Freezing one spin at a time: a lower bound for a C₁₁H₁₁ anion with one pentagon in the Hubbard model

The neutral parent is C₁₁H₁₁, with the SMILES [CH2]C=CC1=CC(=CC=C)C=C1. Its 11 carbons, numbered in that order, have one π orbital each, and the 11 bonds are 1–2–…–9, 10–11, 4–11 and 6–10. The Hamiltonian is H = −t Σ hᵢⱼ + U Σ nᵢ↑nᵢ↓, where hᵢⱼ = Σσ (c†ᵢσ cⱼσ + h.c.) hops along a bond. Here t = 1 and U = 2, so energies are in units of t.

We bound E₀, the lowest energy of this finite lattice model with 12 π electrons, from below using only 11×11 matrices.

Bounds are rounded outwards (lower ones down, upper ones up), unless marked “about”. Gaps and percentages come from the printed numbers.

The Hückel levels are −2.261, −1.683, −1.343, −0.831, −0.658, 0, 0.285, 1.229, 1.310, 1.919 and 2.034, so 12 free electrons close a shell below a gap of 0.285. Minimizing the one-body part and the interaction separately gives about −11.55. From above, the best determinant found, which breaks spin symmetry with |n↑ − n↓| up to 0.60, gives −7.181 and a Lanczos vector of spin 0 over 213,444 determinants gives E₀ ≤ −7.833, a correlation energy of 0.652.

Every multiplet has a state with six electrons of each spin. Write H = H↑ + H↓, where H↑ has the up spins' one-body terms and half of the interaction. The down electrons don't move in H↑ (a Falicov–Kimball model), so its minimum is found by freezing them on six atoms, raising those by 1, and filling the lowest six levels. H↓ has the same minimum. There are 462 patterns, in 236 symmetry classes, and all were bounded in interval arithmetic in 0.02 s. These are the lowest eight and the highest two. A bond is cut if just one of its ends holds a frozen electron.

frozen on | equivalent patterns | bonds cut | moving electrons there | energy ≥
{2, 4, 6, 7, 9, 10} | 2 | 9 | 2.22 | −4.1669
{2, 4, 7, 8, 9, 10} | 2 | 8 | 2.24 | −4.1635
{2, 4, 6, 7, 8, 10} | 2 | 8 | 2.23 | −4.1331
{1, 3, 4, 6, 8, 10} | 2 | 9 | 2.30 | −4.1130
{1, 3, 6, 8, 10, 11} | 2 | 8 | 2.28 | −4.1123
{2, 4, 6, 8, 10, 11} | 1 | 8 | 2.25 | −4.1034
{1, 2, 3, 4, 6, 8} | 2 | 7 | 2.31 | −4.1026
{2, 3, 4, 6, 8, 10} | 2 | 8 | 2.29 | −4.0973
{1, 2, 3, 5, 7, 9} | 2 | 6 | not unique | −3.6813
{3, 4, 5, 6, 10, 11} | 2 | 2 | 2.91 | −3.6701

With {2, 4, 6, 7, 9, 10} frozen, the filled levels are −1.725, −1.159, −0.934, −0.431, −0.264 and 0.346, and the next is 1.109. Before rounding, the filled levels add up to the table's first energy, so E₀ ≥ 2×(−4.1669) = −8.3338. That closes 87% of the distance from −11.55 to the upper bound and leaves 77% of the correlation energy.

Nothing yet makes the frozen and the moving electrons share one density, as the two spins do at Sᶻ = 0 in any multiplet. Adding Σ wᵢ(nᵢ↑ − nᵢ↓) to H↑ and subtracting it from H↓ leaves H unchanged, and keeps the halves mirror images. A moving electron now pays wᵢ and a frozen one −wᵢ. The table gives mean densities per spin and atom for the pattern above, each rounded on its own, and tuned values of w, with w₁ = 0.

equivalent atoms | frozen | moving | trial state | w
1, 9 | 1/2 | 0.53 | 0.53 | 0
2, 8 | 1/2 | 0.50 | 0.52 | −0.09
3, 7 | 1/2 | 0.56 | 0.54 | −0.01
4, 6 | 1 | 0.45 | 0.55 | −0.1
5 | 0 | 0.78 | 0.61 | −0.03
10, 11 | 1/2 | 0.57 | 0.55 | −0.06

lowest patterns now | bonds cut | filled levels' sum ≥ | Σw over the pattern | energy ≥
{1, 3, 5, 8, 10, 11} | 9 | −4.3498 | −0.25 | −4.0998
{2, 3, 4, 7, 9, 10} | 8 | −4.3696 | −0.27 | −4.0996
{2, 4, 5, 7, 9, 10} | 10 | −4.3877 | −0.29 | −4.0977
{2, 4, 7, 8, 9, 10} | 8 | −4.4462 | −0.35 | −4.0962
{1, 2, 4, 7, 9, 10} | 9 | −4.3559 | −0.26 | −4.0959
{2, 4, 6, 7, 9, 10} | 9 | −4.4531 | −0.36 | −4.0931

So E₀ ≥ 2×(−4.0998) = −8.1996, and the gap shrinks by 27%, to 56% of the correlation energy. For other U and electron numbers N the same steps give:

U | N | a lowest pattern at w = 0 | bonds cut | E₀ ≥ | with tuned w | E₀ ≤ (determinant)
−4 | 12 | {2, 4, 5, 7, 9, 10} | 10 | −31.037 | −30.911 | −28.811
0.5 | 12 | {2, 4, 7, 8, 9, 10} | 8 | −12.064 | −12.014 | −11.907
4 | 12 | {2, 4, 6, 7, 9, 10} | 9 | −4.393 | −4.187 | −2.070
8 | 12 | {2, 4, 6, 7, 8, 10} | 8 | 1.555 | 1.856 | 4.247
16 | 12 | {2, 4, 6, 7, 8, 10} | 8 | 11.000 | 11.228 | 13.260
2 | 10 | {1, 3, 5, 7, 9} | 8 | −10.552 | −9.967 | −8.924
2 | 14 | {2, 3, 4, 6, 8, 10, 11} | 6 | −5.159 | −4.666 | −3.991